Lower bounds from smaller clusters, for an exciton on a neutral donor with hole mass 1.5 and electron mass 1

Four point charges move in continuous three-dimensional space, with H = Σ pᵢ²/2mᵢ + Σᵢ<ⱼ qᵢqⱼ/rᵢⱼ and ħ = 1. Particles 1 to 4 have charges +1, +1, −1, −1 and masses ∞, 1.5, 1, 1. E is the bottom of the spectrum, with identical particles symmetric in space. Labels such as 13 name groups of particles. Bound E by splitting H.

Bounds are rounded outwards (lower ones down, upper ones up), with the hydrogen molecule's inverse masses rounded down. Gaps, and percentages of them, come from the printed numbers.

If H is split into pieces, E is at least the sum of their ground energies. An attraction −g/r with kinetic energy νk²/2, where the momentum k is conjugate to the separation, has the ground energy −g²/(2ν). An isolated pair has ν = 1/mᵢ + 1/mⱼ:
attracting pairs | g | ν | energy alone
13, 14 | 1 | 1 | −0.5
23, 24 | 1 | 5/3 | −0.3

Drop the repulsions (12, 34) and divide each particle's kinetic energy equally among its attractions. Rounded down, the pairs get ν₁₃ = ν₁₄ = 0.5; ν₂₃ = ν₂₄ = 5/6, so E ≥ −½[2 × 1/0.5 + 2 × 1/(5/6)] = −3.2000. Better, particle 2 gives 0.5 to 23 and 0.5 to 24; 3 gives 0.67 to 13 and 0.33 to 23; 4 gives 0.67 to 14 and 0.33 to 24. Then ν₁₃ = ν₁₄ = 0.67; ν₂₃ = ν₂₄ = 0.6633, and E ≥ −½[2 × 1/0.67 + 2 × 1/0.6633] ≥ −3.0002.

Any combination Σcₙpₙ with cⱼ − cᵢ = 1 (and c₁ = 0) is conjugate to the separation of i and j. A semidefinite program picks
k₁₃ = 0.234p₂ + p₃ + 0.062p₄, ν₁₃ = 0.773
k₁₄ = 0.234p₂ + 0.062p₃ + p₄, ν₁₄ = 0.773
k₂₃ = −0.54p₂ + 0.46p₃ − 0.104p₄, ν₂₃ = 0.997
k₂₄ = −0.54p₂ − 0.104p₃ + 0.46p₄, ν₂₄ = 0.997
To three decimals, Σνk² is 0.666p₂² + 0.998p₃² + 0.998p₄² + 0.001p₂·p₃ + 0.001p₂·p₄ + 0.001p₃·p₄, and twice the kinetic energy is 0.667p₂² + p₃² + p₄². Unrounded, the latter minus the former is positive semidefinite. So E ≥ −½[2 × 1/0.773 + 2 × 1/0.997] ≥ −2.2967.

A triple can also keep part of a repulsion. Each takes a positive part of the kinetic form, which fixes its three ν (rounded here, with their shares of the isolated values; the rest of each is spent in triples that lack that pair). Its energy is at least inf (hφ)/φ for its Hamiltonian h and any φ > 0 (Barta). Here log φ is a polynomial of 255 terms in compactified distances, and Bernstein expansions verify the infimum. With optimized shares:
134: potential −0.58/r₁₃ − 0.58/r₁₄ + 0.63/r₃₄, with ν₁₃ = 0.4789 (48%), ν₁₄ = 0.4789 (48%), ν₃₄ = 0.6844 (34%). Its pair 13 alone would have −0.3512, and the triple is above −0.35514.
234: potential −0.35/r₂₃ − 0.35/r₂₄ + 0.37/r₃₄, with ν₂₃ = 0.4977 (30%), ν₂₄ = 0.4977 (30%), ν₃₄ = 0.0208 (1.0%). Its pair 23 alone would have −0.1231, and the triple is above −0.13567.
123 (and likewise 124): potential −0.42/r₁₃ − 0.65/r₂₃ + 0.5/r₁₂, with ν₁₃ = 0.4947 (49%), ν₂₃ = 0.9137 (55%), ν₁₂ = 0.0911 (14%). Its pair 23 alone would have −0.2312, and the triple is above −0.24652.
So E ≥ −0.35514 − 0.13567 − 2 × 0.24652 ≥ −0.9839.

Alternatively, keep all six forces. At each distance R of its nuclei, a hydrogen molecule's electrons lie above the clamped curve W(R), which includes 1/R and is bounded below separately. Let −ε(s) be the resulting lower bound on the nuclear motion sk²/2 + W, so that ε(0) = 1.1746. Let 3 and 4 play the molecule's electrons, with an inverse mass of at least a = 1, and keep only the relative motion of 1 and 2, whose inverse masses, rounded down, add up to ν = 0.6666. Scaling gives s = ν/a ≥ 0.66, and E ≥ −ε/a = −1.0118/1 ≥ −1.0118. The value ε = 1.0118 isn't set by the well, but is all that is proved about W beyond R = 170.

From above, 200 correlated Gaussians give E ≤ −0.8451, in ball arithmetic. Relative to that energy:
pieces | E ≥ | gap | seconds
pairs, equal shares | −3.2000 | 279% | –
pairs, tuned shares | −3.0002 | 255% | –
pairs, mixed momenta | −2.2967 | 172% | 0.02
triples | −0.9839 | 16% | 50
one hydrogen molecule | −1.0118 | 20% | –
Thus −0.9839 ≤ E ≤ −0.8451, from the row for triples. Triples close 90% of the gap that pairs leave.

The rest is uncertified. The triples' own trial energies add up to −0.9754, so up to about 6.1% of their gap comes from bounding them, and the rest from the splitting. With the repulsions dropped, the best triples would give about −2.20. In the Gaussian state the repulsion is 0.395 (12) and 0.393 (34), or 54% of the pairs' gap of 1.4516. Each triple's mean in that state exceeds its bound. The last column is the loss, relative to |E|, of the best splitting without that triple and its copies.
triple | mean | excess, over all copies | loss without it
134 | −0.31272 | 0.04242 | 24%
234 | −0.09440 | 0.04127 | 14%
123 (×2) | −0.21899 | 0.05506 | 70%

The relaxations' optimal ⟨1/r⟩, beside the Gaussian state's:
pairs | coupling | pairs' optimum | triples' optimum | Gaussians
12 | +1 | dropped | 0.37 | 0.395
13, 14 | −1 | 1.29 | 0.76 | 0.745
23, 24 | −1 | 1.00 | 0.54 | 0.494
34 | +1 | dropped | 0.29 | 0.393